A particle in a polyomino of 17 squares

· · · · A ·
B C D E F G
H I J K L M
N O P · · ·
Q · · · · ·

A to Q are unit squares. Bound the lowest eigenvalue λ of the continuum −∇² in the lettered region, with ψ = 0 on its walls. How much does λ rise when one square is removed?

Bounds, including those on each rise, are rounded outwards (lower ones down, upper ones up). Gaps and rises come from the printed bounds.

Enlarging the region lowers λ, so the enclosing 6×5 box gives λ ≥ π²(1/36 + 1/25) ≥ 0.6689. Rounding it into a disc of the same area 17 also lowers it (Faber–Krahn), so λ ≥ 2.4048²π/17 ≥ 1.068. Along a wall-to-wall chord of length ℓ, the kinetic energy is at least π²/ℓ² per unit probability. Summed over the axis-parallel chords through a point, 1/ℓ² is 1/36 + 1/16 = 13/144 in B and H; 1/36 + 1/9 = 5/36 in C, D, F, I, J and L; 1/16 + 1/9 = 25/144 in N; 1/9 + 1/9 = 2/9 in O and P; 1/36 + 1/4 = 5/18 in E, G, K and M; 1/16 + 1 = 17/16 in Q; and no less in A. So λ ≥ 13π²/144 ≥ 0.8910.

The inscribed 3×3 rectangle BCDHIJNOP gives λ ≤ 2π²/9 ≤ 2.194. A better trial state mixes the normalized ground states of two rectangles, each extended by zero: u₁ on BCDHIJNOP (3×3, level 2.194) and u₂ on BCDEFGHIJKLM (6×2, level 2.742). Where they overlap, (∫uᵢuⱼ, ∫∇uᵢ·∇uⱼ) is (0.486, 0.667) for u₁u₂. These are rounded to the safe side, and ψ = 2u₁ + u₂ has ∫ψ² ≥ 6.944 and ∫|∇ψ|² ≤ 14.186, so λ ≤ 2.043.

Hersch's method gives each shared edge its own number p, and adds p∫ψ² over that edge to the energy on one side and −p∫ψ² on the other, which changes nothing in total. Each square then separates into intervals with these Robin coefficients at their ends (∞ at walls), and λ is at least the lowest square's level. The table gives each interval's two coefficients and its ground state, with rounded constants and coordinates measured within the square, and adds up the exact levels, each rounded down.

square | x ends: ground state | y ends: ground state | level ≥
A | (∞, ∞): sin(πx) | (−2.85, ∞): sinh(2.83(1−y)) | 9.869 − 8.011 = 1.858
B | (∞, −0.74): sin(0.861x) | (−0.61, ∞): sin(1.04(1−y)) | 0.740 + 1.082 = 1.822
C | (0.74, 0.05): cos(0.805x − 0.74) | (−0.58, ∞): sin(1.08(1−y)) | 0.648 + 1.159 = 1.807
D | (−0.05, 0.46): cos(0.583x + 0.086) | (−0.45, ∞): sin(1.22(1−y)) | 0.339 + 1.479 = 1.818
E | (−0.46, 0.46): exp(−0.46x) | (−0.21, ∞): sin(1.42(1−y)) | −0.212 + 2.028 = 1.816
F | (−0.46, 1.36): sin(0.459(1−x) + 0.33) | (0.15, 2.85): sin(1.27(1−y) + 0.42) | 0.210 + 1.611 = 1.821
G | (−1.36, ∞): sinh(1.08(1−x)) | (0.27, ∞): sin(1.73(1−y)) | −1.161 + 2.978 = 1.817
H | (∞, −0.73): sin(0.876x) | (0.54, 0.61): cos(1.02y − 0.49) | 0.767 + 1.046 = 1.813
I | (0.73, 0.16): cos(0.876x − 0.69) | (0.57, 0.58): cos(1.02y − 0.51) | 0.766 + 1.047 = 1.813
J | (−0.16, 0.98): cos(0.719x + 0.22) | (1.08, 0.45): cos(1.14y − 0.76) | 0.516 + 1.292 = 1.808
K | (−0.98, 0.69): cosh(1.03(1−x) + 0.81) | (∞, 0.21): sin(1.69y) | −1.063 + 2.870 = 1.807
L | (−0.69, 1.02): sinh(0.581(1−x) + 0.65) | (∞, −0.15): sin(1.47y) | −0.338 + 2.158 = 1.820
M | (−1.02, ∞): sinh(0.245(1−x)) | (∞, −0.27): sin(1.38y) | −0.061 + 1.896 = 1.835
N | (∞, −0.49): sin(1.18x) | (2.85, −0.54): sin(0.656y + 0.23) | 1.382 + 0.430 = 1.812
O | (0.49, 0.19): cos(0.791x − 0.55) | (∞, −0.57): sin(1.09y) | 0.625 + 1.184 = 1.809
P | (−0.19, ∞): sin(1.44(1−x)) | (∞, −1.08): sinh(0.494y) | 2.072 − 0.244 = 1.828
Q | (∞, ∞): sin(πx) | (∞, −2.85): sinh(2.83y) | 9.869 − 8.011 = 1.858

Hence λ ≥ 1.807, set by C and K. Subdividing tightens this. Each row below uses the optimal p on its grid for the lower bound, and Rayleigh–Ritz with piecewise biquadratic functions for the upper one. Graded parts grow as 1:3:5:… from both ends.

parts per side | numbers p | functions | lower | upper | gap/upper | time
1 | 23 | 47 | 1.813 | 1.897 | 4.4% | 8 ms
2 equal | 114 | 229 | 1.845 | 1.887 | 2.2% | 30 ms
4 equal | 500 | 1001 | 1.864 | 1.884 | 1.1% | 50 ms
8 equal | 2088 | 4177 | 1.8737 | 1.8818 | 0.43% | 0.2 s
8 graded | 2088 | 4177 | 1.8768 | 1.8812 | 0.23% | 0.2 s
16 graded | 8528 | 17057 | 1.8797 | 1.8811 | 0.074% | 1.1 s

The certificate's 1.807 closes 91% of the gap between Faber–Krahn's 1.068 and the upper bound 1.8811.

Removing a square can only raise λ. The same method encloses the new level, here for seven of the squares, favouring the well-occupied ones, beside the (uncertified) probability that each held before. Rises are measured from [1.8797, 1.8811].

removed | probability | lower | upper | rise
C | 9.6% | 2.711 | 2.719 | 44% to 45%
D | 8.6% | 2.648 | 2.653 | 40% to 42%
H | 7.3% | 2.385 | 2.391 | 26% to 28%
I | 28% | 2.836 | 2.841 | 50% to 52%
J | 20% | 3.212 | 3.219 | 70% to 72%
N, which cuts off Q | 2.7% | 2.162 | 2.168 | 14% to 16%
P | 3.8% | 2.409 | 2.413 | 28% to 29%